Bounds on ground-state correlations in the t–J model on the pyrochlore lattice at n = 1/2

Spin-½ electrons move on an infinite three-dimensional lattice with sites A, B, C and D in each cell, and the operators c are projected so that no site is doubly occupied. Each cell's bonds, with the far end's cell offset in brackets, are A–B, A–C, A–D, B–C, B–D, C–D, B–A(1,0,0), C–A(0,1,0), D–A(0,0,1), B–D(1,0,−1), B–C(1,−1,0), C–D(0,1,−1). Each site has six bonds.

  H = Σ_bonds [−t T_ij + J(S_i·S_j − (1/4) n_i n_j)],

with T_ij = Σ_σ (c†_iσ c_jσ + h.c.), n_i = n_i↑ + n_i↓ and S_i the spin at i. Here t = −1 and J = 0.4. There are n = 1/2 electrons per site, or 2 per cell, and e is the ground-state energy per site. What can be proved about ⟨n(A000) n(B000)⟩ and ⟨S(A000)·S(B000)⟩ and about other local means, in any ground state averaged over the translations and point symmetries of H? Sites are named by position, so B100 is site B of cell (1,0,0).

Bounds and proved ranges are rounded outwards (lower ends down, upper ends up), and a tiny safety margin can shift even round values. Percentages and ratios come from the printed numbers.

Averaging also over spin rotations changes none of the means bounded here. The state's expectation values (moments) have the given density, and obey four more kinds of constraint. Minimizing and maximizing a mean over all symmetric moments that do so is a semidefinite program, whose dual certifies the range.

Positivity: ⟨O†O⟩ ≥ 0 for every O on one bond, and for all linear combinations of the following. Operators are taken from windows: those of radius 0 to 2, counted in bonds, around the sites A011 B011 C011 D011 A012 C101 D110 A111 hold 8, 28 and 78 sites. The largest supplies c_i. That of radius 0 supplies S_i; n_i; c†_i c_j; c_i c_j; ñ_i c_j; S_i c_j; S_i S_j. Here a pair i, j is a bond; ñ_i = n_i − 2/3. Adjoints and all spin components are included. Positivity is also imposed for all O on the sites A000 B000 C000 D000 A001. These involve 759 moments and give e ≥ −1.0707.

Energy: a ground state lies below every trial state. Uncorrelated sites, filled at random, have energy −0.075. A Fermi sea with one fixed spin direction on each site (a net spin of 0.25 per site) gives e ≤ −0.9991. Separate rods holding 17/24 of the bonds, in matrix-product states of bond dimension 50, give e ≤ −0.8262. So the moments' energy is held below −0.9991.

Stationarity: ⟨[H, O]⟩ = 0 for every number-conserving O. A search among O of low degree gave four independent equations with no new moments.

Stability: the state is a ground state of H − μN for some chemical potential μ, so ⟨O†[H − μN, O]⟩ ≥ 0. This is imposed for linear combinations of one-site operators from the window of radius 0. Since μ is unknown, they have to conserve N. For Hermitian O it is the sum rule ⟨[O, [H, O]]⟩ ≥ 0:
  O = n(A000) gives −6⟨T(A000,B000)⟩ ≥ 0;
  O = Sᶻ(A000) gives −1.5⟨T(A000,B000)⟩ − 1.6⟨S(A000)·S(B000)⟩ ≥ 0.

The table has the proved ranges as constraints are added, and then as some are weakened again.
constraints | ⟨n(A000) n(B000)⟩ | ⟨S(A000)·S(B000)⟩ | seconds
single bonds and energy | 0.000 to 0.417 | −0.313 to 0.084 | <0.1
positivity and energy | 0.185 to 0.271 | −0.088 to 0.066 | 7
+ stationarity | 0.185 to 0.271 | −0.088 to 0.066 | 10
+ stability | 0.185 to 0.271 | −0.088 to 0.066 | 10
no energy ceiling | 0.166 to 0.501 | −0.098 to 0.110 | 7
no energy ceiling and no stability | 0.166 to 0.501 | −0.098 to 0.126 | 6
For ⟨n(A000) n(B000)⟩, stationarity leaves the range as it is. With no ceiling it is 3.9 times as wide. For ⟨S(A000)·S(B000)⟩, stationarity leaves the range as it is. With no ceiling it is 1.4 times as wide, and there stability cuts 7.1% of the range.

With all constraints, the proved ranges are these, beside uncertified values.
mean | bonds apart | proved range | best trial state
⟨T(A000,B000)⟩ | 1 | −0.334 to −0.274 | −0.333
⟨T(A000,A001)⟩ | 2 | −0.194 to 0.357 | 0.088
⟨T(B000,A001)⟩ | 2 | −0.066 to 0.242 | 0.122
⟨S(A000)·S(B000)⟩ | 1 | −0.088 to 0.066 | 0.056
⟨S(B000)·S(A001)⟩ | 2 | −0.173 to 0.083 | 0.062
⟨S(A000)·S(A001)⟩ | 2 | −0.261 to 0.098 | 0.062
⟨n(A000) n(B000)⟩ | 1 | 0.185 to 0.271 | 0.222
⟨n(B000) n(A001)⟩ | 2 | 0.158 to 0.338 | 0.246
⟨n(A000) n(A001)⟩ | 2 | 0.106 to 0.392 | 0.248

The sign of the spin correlation is left open for ⟨S(A000)·S(B000)⟩, ⟨S(B000)·S(A001)⟩ and ⟨S(A000)·S(A001)⟩. The energy itself is known to 7.7% of the 0.9241 gained over the uncorrelated sites: −1.0707 ≤ e ≤ −0.9991.